Local-energy lower bounds in the S sector of charges −2, −1, +3 with masses 1, 2, 3

Particles 1, 2 and 3 have charges −2, −1, +3 and masses 1, 2, 3, and move in continuous space. With ħ = 1,
H = p₁²/2 + p₂²/4 + p₃²/6 − 6/r₁ − 3/r₂ + 2/r₁₂,
where r₁ and r₂ are measured from particle 3 and p₃ = −p₁ − p₂.
The S sector has L = 0 and even parity. Its continuum starts at E∞ = −13.5, the 1s energy of the pair (1, 3), whose reduced mass is 0.75. Bound the bottom E₁ of its spectrum from below without knowing any higher level, with gaps relative to the binding energy B = E∞ − E₁.

Bounds and the final range are rounded outwards (lower ends down, upper ends up). Gaps come from the printed numbers.

Barta's inequality. Take φ = exp(−S), which needn't be normalizable. Writing ψ = φf gives ⟨H⟩ = ∫ |φ|² Σᵢ|∇ᵢf|²/(2mᵢ) + ⟨Hφ/φ⟩, so E₁ is at least the infimum of the local energy Hφ/φ = V + Σᵢ(ΔᵢS − |∇ᵢS|²)/(2mᵢ). The poles of the potential V cancel if S's slope in each distance is exactly that pair's reduced mass times its attraction, here 0.75 × 6, 1.2 × 3 and −(2/3) × 2. That gives S₀ = 4.5r₁ + 3.6r₂ − (4/3)r₁₂ and, with θᵢ the angle at particle i,
Hφ/φ = −607/30 + 6 cos θ₁ + 2.4 cos θ₂ − 5.4 cos θ₃.
This is least on a straight line, since a stationary triangle would need all three cosines' coefficients to share a strict sign. With particle 1, 2 or 3 in the middle it is −877/30, −661/30 or −193/30, so E₁ ≥ −877/30. Dropping the repulsion and p₃² gives −27, which is better. From above, 126 Hylleraas terms give E₁ ≤ −14.6541, which sets the scale B ≈ 1.154.

Cubic corrections. Take S = S₀ + P/(ℓ² + r₁² + r₂²) with ℓ = 0.4, where the cubic P leaves those slopes unchanged wherever two particles meet. Hφ/φ is concave in P, so the best P solves a convex problem. Its terms were dropped one at a time, always the one least missed on a sample of triangles. The table admits them in the reverse order, and gives the best bound so far:
term added | E₁ ≥ | gap/B
r₁₂² | −877/30 | 13
r₂(r₁² − r₁₂²) | −24.7 | 8.7
r₁³ | −21.77 | 6.2
[r₁r₂(r₁ + r₂ − r₁₂) + r₁₂(r₁² + r₂²)/2] | −21.55 | 6.0
r₁(r₂² − r₁₂²) | −21.17 | 5.6
r₁₂³ | −20.84 | 5.4
r₂³ | −19.25 | 4.0
r₁² | −18.85 | 3.6
r₂² | −18.5 | 3.3
r₁₂(r₁² − r₂²) | −18.5 | 3.3
With all the terms, ℓ = 0.1 gives −19.68, ℓ = 0.8 gives −18.6 and ℓ = 2 gives −21.1.

Certificates. Clearing denominators turns Hφ/φ − E into a polynomial of degree 11, and its Bernstein coefficients are checked to be nonnegative on boxes of size and shape that cover all triangles, however large. With P's coefficients rounded, which can cost a little,
P = 0.32r₁₂² − 1.1r₂(r₁² − r₁₂²) proves E₁ ≥ −24.8;
P = 0.38r₁₂² − 0.93r₁³ − 0.65r₂(r₁² − r₁₂²) + 0.057[r₁r₂(r₁ + r₂ − r₁₂) + r₁₂(r₁² + r₂²)/2] proves E₁ ≥ −21.58;
P = 0.447r₁² + 0.368r₂² + 0.251r₁₂² − 1.98r₁³ − 1.31r₂³ − 0.732r₁₂³ − 1.36r₁(r₂² − r₁₂²) − 1.48r₂(r₁² − r₁₂²) + 1.52[r₁r₂(r₁ + r₂ − r₁₂) + r₁₂(r₁² + r₂²)/2] proves E₁ ≥ −18.53. On a few triangles, the local energy of S₀ compares as follows with that for the last P, whose three parts use the unrounded slopes:
r₁, r₂, r₁₂ | Hφ/φ for S₀ | S's three slopes | V | terms linear in S | quadratic term | Hφ/φ
0.1, 0.2, 0.2 | −18.0 | 4.66, 3.74, −0.414 | −65.0 | 74.4 | −20.7 | −11.3
0.1, 0.5, 0.6 | −6.4 | 4.68, 2.86, 0.294 | −62.7 | 67.5 | −15.4 | −10.6
0.2, 0.1, 0.1 | −22.0 | 4.27, 3.75, −0.763 | −40.00 | 48.17 | −21.93 | −13.76
0.2, 0.3, 0.4 | −12.7 | 4.36, 3.43, 0.149 | −35.0 | 35.5 | −17.0 | −16.5
0.2, 1, 1 | −17.8 | 4.48, 2.06, 0.580 | −31.00 | 31.42 | −16.56 | −16.14
0.3, 0.4, 0.5 | −14.7 | 3.88, 3.04, 0.397 | −23.5 | 20.8 | −15.4 | −18.1
0.4, 0.5, 0.1 | −29.2 | 3.78, 2.98, −0.820 | −1.0 | 6.4 | −19.4 | −14.0
0.5, 0.2, 0.4 | −18.9 | 2.86, 3.69, 0.219 | −22.0 | 22.6 | −13.9 | −13.3

What holds the cubic bound down at ℓ = 0.4. The dual optimum (uncertified) is a distribution over the triangles where Hφ/φ is least. Each row merges nearby triangles and shows the heaviest:
weight | r₁, r₂, r₁₂
52% | 0.319, 0.443, 0.635
16% | infinitely large, as 1.00 : 1.00 : ≈ 0 (flat)
14% | 0.175, 0.175, ≈ 0 (flat)
8% | infinitely large, as ≈ 0 : 1.00 : 1.00 (flat)
6% | 0.330, ≈ 0, 0.330 (flat)
4% | ≈ 0, 0.474, 0.474 (flat)
< 1% | all others

Higher degrees. Take S = S₀ + P/(ℓ² + r₁² + r₂²)ⁿ, with P of degree 2n + 1 and ℓ from a coarse scan:
n | coefficients | ℓ | E₁ ≥ | gap/B | seconds
1 | 10 | 0.4 | −18.5 | 3.3 | 1
2 | 40 | 0.5 | −15.152 | 0.43 | 8
3 | 98 | 0.4 | −14.7414 | 0.076 | 40
So −14.7414 ≤ E₁ ≤ −14.6541. The binding energy lies between 1.1541 and 1.2414.